Chiral 4-state clock chain, with J₁, J₂, J₃, D₁ and D₃

An infinite chain has angles φ that are multiples of 90°. The energy is the sum over i of w = J₁·cos(φᵢ − φᵢ₋₁) + J₂·cos(φᵢ − φᵢ₋₂) + J₃·cos(φᵢ − φᵢ₋₃) + D₁·cos(φᵢ − φᵢ₋₁ − 90°) + D₃·cos(φᵢ − φᵢ₋₃ − 90°). Bound the least energy per site, E₀, over all sequences, for (J₁, J₂, J₃, D₁, D₃) = (−6, −1, 8, 8, 1), (−3, 3, −1, −2, −2) and (1, 1, 1, −1, −1).

Only the turns φᵢ − φᵢ₋₁ matter. Write each as a digit, in units of 90°. A sequence is a walk v → v′ on 16 states, the last two symbols, and w(x) is the cost of appending x. For any function u, u(v′) − u(v) telescopes, so E₀ ≥ min [w + u(v′) − u(v)] over all steps. Any cycle's mean cost is an upper bound, and the best u reaches the minimum mean cycle.

For (−6, −1, 8, 8, 1), no step is cheaper than appending 3 to 21, so E₀ ≥ −1 − 8 − 8 = −17. Howard's policy iteration chooses one step p from each state, at first the cheapest. It keeps the best cycle, reroutes the states that miss it, and solves u(v) = w − (cycle mean) + u(v′) along p. The next round takes the steps of least w + u(v′). The table gives each round's p, after rerouting, and its u.

v | w(0) | w(1) | w(2) | w(3) | p₁ | u₁ | p₂ | u₂
00 | 1 | 9 | −1 | −9 | 3 | 6 | 3 | 6
01 | −5 | 1 | 5 | −1 | 0 | 25 | 3 | 21
02 | −13 | 7 | 13 | −7 | 0 | 8 | 0 | 8
03 | −7 | 15 | 7 | −15 | 3 | 0 | 3 | 0
10 | −6 | 0 | 6 | 0 | 0 | 15 | 0 | 15
11 | −14 | 8 | 14 | −8 | 0 | 16 | 3 | 14
12 | −6 | 16 | 6 | −16 | 3 | 8 | 3 | 8
13 | 2 | 8 | −2 | −8 | 3 | 7 | 3 | 7
20 | −15 | 7 | 15 | −7 | 0 | 6 | 0 | 6
21 | −7 | 17 | 7 | −17 | 3 | 5 | 3 | 5
22 | 3 | 9 | −3 | −9 | 3 | 15 | 3 | 15
23 | −5 | −1 | 5 | 1 | 0 | 9 | 0 | 9
30 | −8 | 16 | 8 | −16 | 3 | −1 | 3 | −1
31 | 2 | 10 | −2 | −10 | 3 | 12 | 3 | 12
32 | −4 | 0 | 4 | 0 | 0 | 17 | 0 | 17
33 | −14 | 6 | 14 | −6 | 0 | 0 | 0 | 0

Gaps are relative to the full range of the energy per site, from the minimum to the maximum mean cycle, 92/3.
Round 1: repeating (303) gives E₀ ≤ −15. The worst step, 01 → 13, gives E₀ ≥ −1 + 7 − 25 = −19, a gap of 13%.
Round 2: repeating (303) gives E₀ ≤ −15. Take u = u₂. Then no excess Δ = w + u(v′) − u(v) + 15 is negative:

v | u | Δ(0) | Δ(1) | Δ(2) | Δ(3)
00 | 6 | 16 | 39 | 16 | 0
01 | 21 | 4 | 9 | 7 | 0
02 | 8 | 0 | 19 | 35 | 9
03 | 0 | 7 | 42 | 39 | 0
10 | 15 | 0 | 21 | 14 | 0
11 | 14 | 2 | 23 | 23 | 0
12 | 8 | 7 | 28 | 28 | 0
13 | 7 | 9 | 28 | 23 | 0
20 | 6 | 0 | 37 | 32 | 2
21 | 5 | 18 | 41 | 25 | 0
22 | 15 | 9 | 14 | 12 | 0
23 | 9 | 0 | 17 | 28 | 7
30 | −1 | 14 | 53 | 32 | 0
31 | 12 | 20 | 27 | 9 | 0
32 | 17 | 0 | 3 | 17 | 7
33 | 0 | 0 | 33 | 46 | 9

Δ vanishes along 33 → 30 → 03 → 33, which repeats (033), so E₀ = (J₁ − J₂ − 3J₃ − 2D₁)/3 = −15. No other cycle ties. A cheapest fault, …(033) 03033 (033)…, pays 7 on 03 → 30. Now vary D₁ alone. As E₀ is concave, certificates at the crossings and limits (not shown) prove the whole table.

a ground state | E₀ | range
(1) | D₁ | D₁ ≤ −29
(011) | (2D₁ − 29)/3 | −29 ≤ D₁ ≤ 0
(033) | (−29 − 2D₁)/3 | 0 ≤ D₁ ≤ 35
(3) | 2 − D₁ | D₁ ≥ 35

For (−3, 3, −1, −2, −2), no step is cheaper than appending 0 to 32, so E₀ ≥ −3 − 3 − 2 = −8.

v | w(0) | w(1) | w(2) | w(3) | p₁ | u₁ | p₂ | u₂ | p₃ | u₃
00 | −1 | −4 | 1 | 4 | 1 | 0 | 1 | 0 | 1 | 0
01 | −5 | −4 | 5 | 4 | 0 | 1/3 | 0 | 1/3 | 0 | 1/3
02 | −5 | 0 | 5 | 0 | 3 | 10/3 | 3 | 10/3 | 0 | 8/3
03 | −1 | 0 | 1 | 0 | 0 | 11/3 | 0 | 11/3 | 0 | 11/3
10 | −2 | −1 | 2 | 1 | 0 | 5/3 | 0 | 5/3 | 0 | 5/3
11 | −2 | −3 | 2 | 3 | 0 | 10/3 | 0 | 10/3 | 0 | 10/3
12 | −4 | −3 | 4 | 3 | 0 | 17/3 | 1 | 5/3 | 1 | 5/3
13 | −4 | −1 | 4 | 1 | 0 | 2/3 | 0 | 2/3 | 0 | 2/3
20 | 1 | 0 | −1 | 0 | 2 | 6 | 1 | 4 | 1 | 4
21 | −1 | −6 | 1 | 6 | 1 | 1 | 1 | 1 | 1 | 1
22 | −7 | −4 | 7 | 4 | 0 | 8/3 | 1 | 2/3 | 1 | 2/3
23 | −5 | 2 | 5 | −2 | 0 | −1/3 | 0 | −1/3 | 0 | −1/3
30 | 2 | −3 | −2 | 3 | 1 | 1 | 1 | 1 | 1 | 1
31 | −4 | −7 | 4 | 7 | 0 | 4/3 | 1 | 0 | 1 | 0
32 | −8 | −1 | 8 | 1 | 0 | 5/3 | 0 | −1/3 | 0 | −1/3
33 | −2 | 3 | 2 | −3 | 0 | 8/3 | 0 | 8/3 | 0 | 8/3

Gaps are relative to the full range, 32/3.
Round 1: repeating (100) gives E₀ ≤ −11/3. The worst step, 12 → 21, gives E₀ ≥ −3 + 1 − 17/3 = −23/3, a gap of 38%.
Round 2: repeating (100) gives E₀ ≤ −11/3. The worst step, 02 → 20, gives E₀ ≥ −5 + 4 − 10/3 = −13/3, a gap of 6.3%.
Round 3: repeating (100) gives E₀ ≤ −11/3. Take u = u₃. Then no excess Δ = w + u(v′) − u(v) + 11/3 is negative:

v | u | Δ(0) | Δ(1) | Δ(2) | Δ(3)
00 | 0 | 8/3 | 0 | 22/3 | 34/3
01 | 1/3 | 0 | 8/3 | 10 | 8
02 | 8/3 | 0 | 2 | 20/3 | 2/3
03 | 11/3 | 0 | 0 | 2/3 | 8/3
10 | 5/3 | 0 | 4/3 | 20/3 | 20/3
11 | 10/3 | 0 | 2/3 | 4 | 4
12 | 5/3 | 2 | 0 | 20/3 | 14/3
13 | 2/3 | 0 | 2 | 20/3 | 20/3
20 | 4 | 2/3 | 0 | 4/3 | 10/3
21 | 1 | 10/3 | 0 | 16/3 | 28/3
22 | 2/3 | 0 | 0 | 32/3 | 20/3
23 | −1/3 | 0 | 6 | 26/3 | 14/3
30 | 1 | 14/3 | 0 | 10/3 | 28/3
31 | 0 | 4/3 | 0 | 28/3 | 34/3
32 | −1/3 | 0 | 4 | 38/3 | 14/3
33 | 8/3 | 0 | 4 | 8/3 | 2/3

Δ vanishes along 01 → 10 → 00 → 01, which repeats (001), so E₀ = (2J₁ + J₂ + D₁ + 3D₃)/3 = −11/3. No other cycle ties. A cheapest fault, …(001) 01 (001)…, pays 4/3 on 10 → 01. Now vary J₃ alone.

a ground state | E₀ | range
(112) | (3J₃ − 4)/3 | J₃ ≤ −7/3
(001) | −11/3 | −7/3 ≤ J₃ ≤ 1/3
(011) | (−10 − 3J₃)/3 | J₃ ≥ 1/3

For (1, 1, 1, −1, −1), no step is cheaper than appending 2 to 00, so E₀ ≥ −1 − 1 − 1 = −3.

v | w(0) | w(1) | w(2) | w(3) | p₁ | u₁ | p₂ | u₂
00 | 3 | −2 | −3 | 2 | 2 | 0 | 2 | 0
01 | 0 | −3 | 0 | 3 | 2 | 5/3 | 1 | 1/3
02 | −1 | 0 | 1 | 0 | 0 | 4/3 | 0 | 4/3
03 | 2 | 1 | −2 | −1 | 2 | −1 | 2 | −1
10 | 1 | −2 | −1 | 2 | 1 | 4/3 | 1 | 0
11 | 0 | −1 | 0 | 1 | 2 | 5/3 | 2 | 5/3
12 | 1 | 0 | −1 | 0 | 2 | 0 | 2 | 0
13 | 2 | −1 | −2 | 1 | 2 | −1 | 2 | −1
20 | 1 | 0 | −1 | 0 | 3 | 2/3 | 3 | 2/3
21 | 2 | −1 | −2 | 1 | 2 | −1/3 | 2 | −1/3
22 | 1 | −2 | −1 | 2 | 1 | −2/3 | 1 | −2/3
23 | 0 | −1 | 0 | 1 | 1 | 1/3 | 1 | 1/3
30 | 3 | 0 | −3 | 0 | 2 | 0 | 2 | 0
31 | 2 | −3 | −2 | 3 | 2 | −1/3 | 2 | −1/3
32 | −1 | −2 | 1 | 2 | 1 | −2/3 | 1 | −2/3
33 | 0 | 1 | 0 | −1 | 2 | 1 | 2 | 1

Gaps are relative to the full range, 14/3.
Round 1: repeating (212) gives E₀ ≤ −5/3. The worst step, 01 → 11, gives E₀ ≥ −3 + 5/3 − 5/3 = −3, a gap of 29%.
Round 2: repeating (212) gives E₀ ≤ −5/3. Take u = u₂. Then no excess Δ = w + u(v′) − u(v) + 5/3 is negative:

v | u | Δ(0) | Δ(1) | Δ(2) | Δ(3)
00 | 0 | 14/3 | 0 | 0 | 8/3
01 | 1/3 | 4/3 | 0 | 4/3 | 10/3
02 | 4/3 | 0 | 0 | 2/3 | 2/3
03 | −1 | 14/3 | 10/3 | 0 | 8/3
10 | 0 | 8/3 | 0 | 2 | 8/3
11 | 5/3 | 0 | 2/3 | 0 | 0
12 | 0 | 10/3 | 4/3 | 0 | 2
13 | −1 | 14/3 | 4/3 | 0 | 14/3
20 | 2/3 | 2 | 4/3 | 4/3 | 0
21 | −1/3 | 4 | 8/3 | 0 | 2
22 | −2/3 | 4 | 0 | 2/3 | 14/3
23 | 1/3 | 4/3 | 0 | 2/3 | 10/3
30 | 0 | 14/3 | 2 | 0 | 2/3
31 | −1/3 | 4 | 2/3 | 0 | 4
32 | −2/3 | 2 | 0 | 8/3 | 14/3
33 | 1 | 2/3 | 4/3 | 0 | 2/3

Δ vanishes along 11 → 10 → 01 → 11, which repeats (011), so E₀ = (J₁ − J₂ − 3J₃ + 2D₁)/3 = −5/3. The only other such cycle, (122), shares no state with it, so there is no residual entropy. Now vary J₂ alone.

a ground state | E₀ | range
(2) | J₂ − 2 | J₂ ≤ 0
(122) | (J₂ − 6)/3 | 0 ≤ J₂ ≤ 1
(011) | (−4 − J₂)/3 | 1 ≤ J₂ ≤ 2
(1) | −J₂ | J₂ ≥ 2